Be³⁺ in a spherical cavity with a harmonic potential and a Neumann wall: local-energy bounds

In atomic units, H = −½∇² − 4/r + 0.03125r² acts in the 3D continuum region r < 4, with ∂ψ/∂r = 0 at r = 4. Bound E, the lowest level with ℓ = 3, from both sides. Levels are counted within that sector.

Bounds are rounded outwards (lower ones down, upper ones up). Gaps come from the printed numbers.

Put r = 4x and write the radial function as r³ f(x). On 0 < x < 1,
  Hf = [−x f″ − 8f′ − (32 − 16x³)f]/(32x).
The boundary condition is f′(1) = −3f(1). If f > 0 inside, E lies between the extremes of the local energy e = Hf/f (Barta). For e to stay finite, f needs f′(0) = −4f(0) (the cusp).

For f = a₀ + a₁x + a₂x² that means 4a₀ + a₁ = 0 and 3a₀ + 4a₁ + 5a₂ = 0, so f = 5 − 20x + 13x². It has a zero between 0 and 1/2, since f(1/2) = −7/4, and gives no bound.

Degree 6 allows:
  f = 57 − 228x + 426x² − 472x³ + 323x⁴ − 127x⁵ + 22x⁶,
  f′ = −228 + 852x − 1416x² + 1292x³ − 635x⁴ + 132x⁵,
  f″ = 852 − 2832x + 3876x² − 2540x³ + 660x⁴,
  32x·Hf = −372x + 528x² + 1804x³ − 6364x⁴ + 9164x⁵ − 8256x⁶ + 5168x⁷ − 2032x⁸ + 352x⁹,
  e = (−93 + 132x + 451x² − 1591x³ + 2291x⁴ − 2064x⁵ + 1292x⁶ − 508x⁷ + 88x⁸)/(456 − 1824x + 3408x² − 3776x³ + 2584x⁴ − 1016x⁵ + 176x⁶).
Expand both polynomials in x^j(1 − x)^(8 − j):
j | numerator | denominator | ratio
0 | −93 | 456 | −0.204
1 | −612 | 1824 | −0.336
2 | −1229 | 3408 | −0.361
3 | −1321 | 3904 | −0.338
4 | −789 | 2904 | −0.272
5 | −378 | 1416 | −0.267
6 | −131 | 456 | −0.287
7 | −21 | 88 | −0.239
8 | −2 | 8 | −0.250
The denominators are positive, so f has no other zero and e is a weighted mean of the ratios. Rows 2 and 0, rounded outwards, prove −0.361 ≤ E ≤ −0.203. Subdivision sharpens that to −0.322 ≤ E ≤ −0.203, with e least near x = 0.41.

Degree 7 does better:
  f = 61 − 244x + 461x² − 543x³ + 440x⁴ − 246x⁵ + 86x⁶ − 14x⁷,
  f′ = −244 + 922x − 1629x² + 1760x³ − 1230x⁴ + 516x⁵ − 98x⁶,
  f″ = 922 − 3258x + 5280x² − 4920x³ + 2580x⁴ − 588x⁵,
  32x·Hf = −490x + 1538x² − 1008x³ − 3224x⁴ + 8540x⁵ − 10068x⁶ + 7488x⁷ − 3936x⁸ + 1376x⁹ − 224x¹⁰,
  e = (−245 + 769x − 504x² − 1612x³ + 4270x⁴ − 5034x⁵ + 3744x⁶ − 1968x⁷ + 688x⁸ − 112x⁹)/(976 − 3904x + 7376x² − 8688x³ + 7040x⁴ − 3936x⁵ + 1376x⁶ − 224x⁷).
Expand both polynomials in x^j(1 − x)^(9 − j):
j | numerator | denominator | ratio
0 | −245 | 976 | −0.2510
1 | −1436 | 4880 | −0.2943
2 | −3172 | 11280 | −0.2812
3 | −4188 | 15616 | −0.2682
4 | −3792 | 14160 | −0.2678
5 | −2544 | 8800 | −0.2891
6 | −1088 | 3792 | −0.2869
7 | −292 | 1088 | −0.2684
8 | −55 | 192 | −0.2865
9 | −4 | 16 | −0.2500
Rows 1 and 9 prove −0.2943 ≤ E ≤ −0.2500. Subdivision sharpens that to −0.2793 ≤ E ≤ −0.2500, with e least near x = 0.72.

The next level in the sector is Δ ≈ 1.02 higher. Polynomials fitted to flatten e about a numerical solution's energy, checked exactly, give:
degree | lower | upper | gap/Δ | seconds
4 | −0.78 | 0.17 | 0.93 | 0.01
6 | −0.291 | −0.253 | 0.037 | 0.01
8 | −0.2741 | −0.2729 | 0.0012 | 0.01
10 | −0.273531 | −0.273508 | 2.3e-5 | 0.03
13 | −0.273519690 | −0.273519634 | 5.5e-8 | 0.06

At E ≈ −0.27352 the eigenfunction's series begins 1 − 4x + 7.60x² − 9.27x³ + 8.62x⁴ − 7.02x⁵, and f/61 begins 1 − 4x + 7.56x² − 8.90x³ + 7.21x⁴ − 4.03x⁵. The printed f of degree 7 has ⟨r⟩ ≈ 3.114, against 3.109 for the eigenfunction (both uncertified). Its bounds are 0.029 Δ apart, while its mean energy is only 2.2e-5 Δ above E (from unrounded values).

The sector's lowest level of H + g/r is concave in g, with slope ⟨1/r⟩. Local-energy bounds put it above −0.23963 at g = 0.1, above −0.30758 at g = −0.1 and below −0.27351 at g = 0. The two chords give 0.3388 ≤ ⟨1/r⟩ ≤ 0.3407.